Ground-state bootstrap of a Kerr oscillator with one-photon driving

A bosonic mode a has, with no cut-off on the number of quanta,
  H = a†²a² − 4a†a − 0.5(a† + a) − 0.25(a†²a + a†a²) + 0.25(a†³a + a†a³).
Bound its lowest eigenvalue E₀ on both sides.

Bounds, including derived ones, are rounded outwards (lower ones down, upper ones up). Widths and growth factors come from the printed numbers, and keep two significant digits.

Means are taken in a ground state, averaged over complex conjugation, so they are real. The equation of motion is
  [a, H] = 0.75a†²a + 2a†a² + 0.25a³ − 0.5a†a − 0.25a² − 4a − 0.5
For y(m, n) = ⟨a†ᵐaⁿ⟩, stationarity is the recursion
  0.25(m − 3n) y(m + 2, n) + 2(m − n) y(m + 1, n + 1) + 0.25(3m − n) y(m, n + 2) − 0.25(m − 2n) y(m + 1, n) − 0.25(2m − n) y(m, n + 1) − 0.75n(n − 1) y(m + 1, n − 1) + (m − n)(m + n − 5) y(m, n) + 0.75m(m − 1) y(m − 1, n + 1) + 0.25n(n + 1) y(m, n − 1) − 0.25m(m + 1) y(m − 1, n) − 0.25n(n − 2)(n − 1) y(m, n − 2) + 0.25m(m − 2)(m − 1) y(m − 2, n) = 0
Some of its first cases, as ⟨[O, H]⟩ = 0, are
  O = a: 0.25⟨a³⟩ + 2.75⟨a†a²⟩ − 0.25⟨a²⟩ − 0.5⟨a†a⟩ − 4⟨a⟩ − 0.5 = 0
  O = a²: 0.5⟨a⁴⟩ + 4⟨a†a³⟩ + 1.5⟨a†²a²⟩ − 0.5⟨a³⟩ − ⟨a†a²⟩ − 6⟨a²⟩ + 1.5⟨a†a⟩ − 1.5⟨a⟩ = 0
  O = a†a²: −0.25⟨a†a⁴⟩ + 3.25⟨a†²a³⟩ − 0.75⟨a†²a²⟩ − 0.5⟨a†a²⟩ + 0.5⟨a²⟩ − 1.5⟨a†a⟩ = 0
  O = a³: 0.75⟨a⁵⟩ + 6⟨a†a⁴⟩ + 2.25⟨a†²a³⟩ − 0.75⟨a⁴⟩ − 1.5⟨a†a³⟩ − 6⟨a³⟩ + 4.5⟨a†a²⟩ − 3⟨a²⟩ + 1.5⟨a⟩ = 0
No operator lowers the ground energy, so ⟨O†[H, O]⟩ ≥ 0:
  O = a: −⟨a†a³⟩ − 2⟨a†²a²⟩ + 0.75⟨a†a²⟩ + 4⟨a†a⟩ + 0.5⟨a⟩ ≥ 0
  O = a†: ⟨a†a³⟩ + 2⟨a†²a²⟩ − 0.75⟨a†a²⟩ + 1.5⟨a²⟩ − 1.5⟨a⟩ − 4 ≥ 0
  O = a†a: −⟨a†a³⟩ + 0.25⟨a†a²⟩ + 0.5⟨a⟩ ≥ 0
  O = a²: −2⟨a†²a⁴⟩ − 4⟨a†³a³⟩ + 1.5⟨a†²a³⟩ − 1.5⟨a†a³⟩ + 6⟨a†²a²⟩ + 1.5⟨a†a²⟩ ≥ 0
  O = a†²: 2⟨a†²a⁴⟩ + 4⟨a†³a³⟩ − 1.5⟨a†²a³⟩ + 11.5⟨a†a³⟩ + 18⟨a†²a²⟩ − 8.5⟨a†a²⟩ + 12⟨a²⟩ − 8⟨a⟩ − 12 ≥ 0

For a short certificate, H equals −10 + v†Gv, where the positive pivots of G's Gaussian elimination show that it is a sum of squares:
  v = (a†a, a†², a, a†, 1), G = [0.93142, 0.25, 0.0534, −0.228, −2.907; 0.25, 0.06858, 0, −0.0754, −0.7598; 0.0534, 0, 0.29376, 0.2598, −0.508; −0.228, −0.0754, 0.2598, 0.3145, 0.3868; −2.907, −0.7598, −0.508, 0.3868, 9.54834], pivots ≈ 0.93, 0.0015, 0.15, 0.0018, 0.057
So E₀ ≥ −10.

By themselves, squares O†O with O above degree 2 add nothing, since their leading terms can't cancel. They count in the rows that impose both ⟨O†O⟩ ≥ 0 and ⟨O†[H, O]⟩ ≥ 0. The table has the least and greatest ⟨H⟩ that the constraints allow, for all O up to a degree, from exactly checked semidefinite duals. The width between them is relative to 0.839, the best upper bound's gain over the best coherent state, whose energy is about −8.564.

constraints | free moments | lower | upper | width | seconds
squares only | 8 | −9.494 | none | — | 0.01
both, degree 2 | 9 | −9.494 | −4.218 | 6.3 | 0.02
both, degree 3 | 12 | −9.422 | −8.894 | 0.63 | 0.05
both, degree 4 | 15 | −9.4027992 | −9.217 | 0.22 | 0.08
both, degree 5 | 18 | −9.402796205 | −9.40234 | 5.4×10⁻⁴ | 0.2
both, degree 6 | 21 | −9.402796204 | −9.402796203 | 1.2×10⁻⁹ | 0.5

A trial state with 70 oscillator states gives E₀ ≤ −9.402796203. With constraints left out at degree 5, and a looser tolerance that alone can cost up to 9×10⁻⁹, each bound's distance from the opposite end of the best interval, [−9.402796204, −9.402796203], grows by the factor in brackets:

restriction | lower | upper
O above degree 2 only annihilates | −9.494 (×4.6×10⁷) | −4.811 (×10000)
O above degree 2 has at most one creation operator | −9.4114 (×4.3×10⁶) | −7.736 (×3700)
⟨O†[H, O]⟩ ≥ 0 only to degree 4, stationarity kept | −9.402796210 (×3.5) | −9.277 (×280)
⟨O†O⟩ only to degree 4 | −9.402796209 (×3.0) | −9.373 (×65)

With ⟨H⟩ at most the trial state's energy, the constraints bound other means, beside uncertified values.

mean of | certified at degree 5 | an optimum with squares only
a†a | [3.88981, 3.88982] | 3.99
a†²a² | [13.22131, 13.22132] | 13.75
a† + a | [1.34925, 1.34926] | 1.22
a†² + a² | [−5.12999, −5.12998] | −5.89

The best coherent state, rounded to a = 0.4 − 2i, gives E₀ ≤ −8.553. On the Fock states |2⟩, |3⟩, |4⟩, |5⟩, |6⟩,
  H = [−6, −√3, √3, 0, 0; −√3, −6, −2.5, 1.5√5, 0; √3, −2.5, −4, −1.5√5, √30; 0, 1.5√5, −1.5√5, 0, −1.75√6; 0, 0, √30, −1.75√6, 6],
and the vector (0.31, 1, 0.49, −0.33, −0.27) gives E₀ ≤ −8.85. The ratio ⟨a†²a²⟩/⟨a†a⟩² is in [0.8738, 0.8739], so the number distribution is narrower than Poisson's.